Casimir bounds for Cr₁₁ as a polyhedron of 12 triangles and 3 quadrilaterals

All 11 sites are Cr³⁺ (s = 3/2). H = Σ J Sᵢ·Sⱼ over 24 bonds (model values, cm⁻¹):
J = 16 on the path 1–2–…–11, 1–4, 1–6, 2–4, 2–7, 2–9, 3–11, 4–6, 4–11, 5–11, 6–10, 7–9, 7–10, 8–10, 9–11
Bound E₀, the lowest of its 4,194,304 energies, by splitting H into solvable pieces.

Bounds, including those in the coupled state's steps, are rounded outwards (lower ones down, upper ones up). Gaps, the slack and its shares come from the printed numbers.

If H is a sum of pieces, E₀ is at least the sum of their lowest eigenvalues. S(A) sums the spins on the sites A, so S(A)² = Σ s(s+1) + 2Σ Sᵢ·Sⱼ. Two such spins of sizes a and b, coupled to c (written a ⊗ b → c), have S(A)·S(B) = [c(c+1) − a(a+1) − b(b+1)]/2. Images are under the 6 symmetries generated by (1 3)(6 11)(7 9) and (2 6)(3 5)(9 10).

Minimizing each bond, E₀ ≥ −24×16×(3/2)×(3/2 + 1) = −1440. That would need S₄·S(1,2,3,5,6,11) = −6×3.75 = −22.5, below its minimum −15.

A star is a site with some of its neighbours. A linear program shares the couplings among stars:
  8 S₄·S(1,2,3,5,6,11) ≥ −8×(3/2)×(9 + 1) = −120
  8 S₂·S(1,3,4,7,9) ≥ −8×(3/2)×(15/2 + 1) = −102; likewise S₆·S(1,4,5,7,10) and S₁₁·S(3,4,5,9,10)
  8 S₇·S(2,6,8,9,10) ≥ −8×(3/2)×(15/2 + 1) = −102; likewise S₉·S(2,7,8,10,11) and S₁₀·S(6,7,8,9,11)
  8 S₁·S(2,4,6) ≥ −8×(3/2)×(9/2 + 1) = −66; likewise S₃·S(2,4,11) and S₅·S(4,6,11)
  8 S₈·S(7,9,10) ≥ −8×(3/2)×(9/2 + 1) = −66
Pairs in several pieces get their full J: 2×8 = 16 on 1–2, 1–4, 2–4, 2–7, 7–8, 7–9 (and pairs equivalent by symmetry). So E₀ ≥ −120 − 3×102 − 3×102 − 3×66 − 66 = −996. No weights do better: ⟨Sᵢ·Sⱼ⟩ = −2.875 on 1–2, 1–6, 2–3, 3–11, 5–6, 5–11; −2.5 on 1–4, 2–4, 3–4, 4–5, 4–6, 4–11; −2.25 on 2–7, 2–9, 6–7, 6–10, 9–11, 10–11; −2.75 on 7–8, 7–9, 7–10, 8–9, 8–10, 9–10 obeys all such inequalities at this energy. But it makes S(7,8,9,10)² = 15 + 2×(−6×2.75) = −18, below its minimum 0.

Adding triangles and tetrahedra:
  8 S₂·S(1,3,7,9) ≥ −8×(3/2)×(6 + 1) = −84; likewise S₆·S(1,5,7,10) and S₁₁·S(3,5,9,10)
  4 S(1,2,4)² ≥ 4×(1/2)×(3/2) = 3; likewise S(1,4,6)², S(2,3,4)², S(3,4,11)², S(4,5,6)² and S(4,5,11)²
  4 S(2,7,9)² ≥ 4×(1/2)×(3/2) = 3; likewise S(6,7,10)² and S(9,10,11)²
  4 S(7,8,9)² ≥ 4×(1/2)×(3/2) = 3; likewise S(7,8,10)² and S(8,9,10)²
Pairs in several pieces get their full J: 2×8 = 16 on 1–2, 1–4, 2–4, 2–7, 7–8, 7–9 (and pairs equivalent by symmetry). Subtract the squares' s(s+1) terms, 144×3.75 = 540. So E₀ ≥ −3×84 + 6×3 + 3×3 + 3×3 − 540 = −756. Bicliques such as S(2,6)·S(1,4,7) gain nothing.

S(A)², S(B)² and S(A)·S(B) commute, so mixed pieces are solvable too, bonded or not:
  12 S₂·S(1,3,4,7,9) + 2 S(1,3,4,7,9)² is least at 3/2 ⊗ 9/2 → 3: 12×(−33/4) + 2×(99/4) = −99/2 [3 images]
  4 S₇·S(2,6,8,9,10) + (2/3) S(2,6,8,9,10)² is least at 3/2 ⊗ 9/2 → 3: 4×(−33/4) + (2/3)×(99/4) = −33/2 [3 images]
  −(4/3) S(7,9)·S(1,4,5,6) + (2/3) S(7,9)² + S(1,4,5,6)² is least at 0 ⊗ 0 → 0: −(4/3)×0 + (2/3)×0 + 0 = 0 [6 images]
  −8 S₁·S₃ ≥ −8×(3/2)×(3/2) = −18; likewise S₁·S₅ and S₃·S₅
  −(16/3) S₁·S₇ ≥ −(16/3)×(3/2)×(3/2) = −12; likewise S₃·S₉ and S₅·S₁₀
  −(4/3) S₂·S₆ ≥ −(4/3)×(3/2)×(3/2) = −3; likewise S₂·S₁₁ and S₆·S₁₁
  −(8/3) S₂·S₈ ≥ −(8/3)×(3/2)×(3/2) = −6; likewise S₆·S₈ and S₈·S₁₁
  −(8/3) S₄·S₇ ≥ −(8/3)×(3/2)×(3/2) = −6; likewise S₄·S₉ and S₄·S₁₀
  (28/3) S₇·S₈ ≥ −(28/3)×(3/2)×(3/2 + 1) = −35; likewise S₈·S₉ and S₈·S₁₀
Pairs in several pieces get their full J: 12 + 2×2 = 16 on 1–2, 2–4; 4 + 2×2 − 8 = 0 on 1–3; 2×4 + 4×2 = 16 on 1–4; 2×4 − 2×4/3 − 16/3 = 0 on 1–7; 4 − 3×4/3 = 0 on 1–9; 4/3 − 4/3 = 0 on 2–6; 12 + 4 + 4/3 − 4/3 = 16 on 2–7; 2×4/3 − 8/3 = 0 on 2–8; 2×4/3 − 2×4/3 = 0 on 2–10; 2×4 − 4×4/3 − 8/3 = 0 on 4–7; 28/3 + 4 + 2×4/3 = 16 on 7–8; 3×4 + 3×4/3 = 16 on 7–9 (and pairs equivalent by symmetry). Subtract the squares' s(s+1) terms, 72×(15/4) = 270. So E₀ ≥ −3×99/2 − 3×33/2 − 3×18 − 3×12 − 3×3 − 3×6 − 3×6 − 3×35 − 270 = −708.

Any state's mean energy bounds E₀ from above. A collinear state with 2, 6, 8, 11 down frustrates 1–4, 3–4, 4–5, 7–9, 7–10, 9–10 and gives −18×36 + 6×36 = −432. In a coupled state Sᵢ acts as gᵢS(A) (projection theorem), with g = 1 at first. Joining A to B adds the energy K times the product S(A)·S(B), where K = Σ J gᵢgⱼ over the bonds between them:
  Align S(1,3,5) to 9/2: g = 1/3.
  Align S(6,8,11) to 9/2: g = 1/3.
  Align S(7,9) to 3: g = 1/2, inner bonds 16×2.25 = 36.
  S(1,3,5) with S₄, 9/2 ⊗ 3/2 → 4: product (20 − 24.75 − 3.75)/2 = −4.25, K = 3×16×(1/3) = 16, energy −68; g scales by (24.75 − 4.25)/20 = 41/40 and −1/40.
  S(1,3,4,5) with S(7,9), 4 ⊗ 3 → 7: product (56 − 20 − 12)/2 = 12, K = 0, energy 0; g scales by (20 + 12)/56 = 4/7 and 3/7.
  S(6,8,11) with S₁₀, 9/2 ⊗ 3/2 → 3: product (12 − 24.75 − 3.75)/2 = −8.25, K = 3×16×(1/3) = 16, energy −132; g scales by (24.75 − 8.25)/12 = 11/8 and −3/8.
  S₂ with S(6,8,10,11), 3/2 ⊗ 3 → 9/2: product (24.75 − 3.75 − 12)/2 = 4.5, K = 0, energy 0; g scales by (3.75 + 4.5)/24.75 = 1/3 and 2/3.
  S(1,3,4,5,7,9) with S(2,6,8,10,11), 7 ⊗ 9/2 → 5/2: product (8.75 − 56 − 24.75)/2 = −36, K = 9872/945, energy < −376.07.
So E₀ ≤ 36 − 68 − 132 − 376.07 = −540.07, with S = 5/2.

method | certified E₀ | relative gap to −566.43
24 bonds | ≥ −1440.00 | 154%
+ 229 stars | ≥ −996.00 | 76%
+ 14 triangles and tetrahedra | ≥ −756.00 | 33%
+ 27 bicliques | ≥ −756.00 | 33%
30 pieces as above | ≥ −708.00 | 25%
best mixed pieces found on pairs, ≤ 6 connected sites, stars or bicliques (0.2 s) | ≥ −612.86 | 8.2%
SDP, ⟨O†O⟩ ≥ 0 for O linear in the spins (16 moments, <0.1 s) | ≥ −767.48 | 35%
SDP, O quadratic (329 moments, 0.2 s) | ≥ −576.18 | 1.7%
collinear | ≤ −432.00 | 24%
coupled | ≤ −540.07 | 4.7%
matrix-product state (80 multiplets kept, S = 3/2, 3 s) | ≤ −566.43 | 0

Uncertified ⟨Sᵢ·Sⱼ⟩, averaged over images, in the matrix-product state (coupled state in brackets): −2.24 (−2.21) on 1–2, −1.47 (−1.42) on 1–4, −0.16 (0.16) on 2–4, −2.10 (−2.56) on 2–7, −2.09 (−2.49) on 7–8, 0.58 (2.04) on 7–9. The last split's slack, −566.43 + 708 = 141.57, divides among its pieces by how far their means in that state (from unrounded correlations) exceed their minima:
piece | mean | minimum | share with images
(28/3) S₇·S₈ | −19.5 | −35 | 33%
−(4/3) S(7,9)·S(1,4,5,6) + (2/3) S(7,9)² + S(1,4,5,6)² | 6.9 | 0 | 29%
−(8/3) S₄·S₇ | −0.3 | −6 | 12%
−(16/3) S₁·S₇ | −8.0 | −12 | 8%
4 S₇·S(2,6,8,9,10) + (2/3) S(2,6,8,9,10)² | −13.3 | −16.5 | 7%
12 S₂·S(1,3,4,7,9) + 2 S(1,3,4,7,9)² | −46.4 | −49.5 | 7%
−8 S₁·S₃ | −17.0 | −18 | 2%
−(8/3) S₂·S₈ | −5.46 | −6 | 1%
−(4/3) S₂·S₆ | −2.55 | −3 | 1%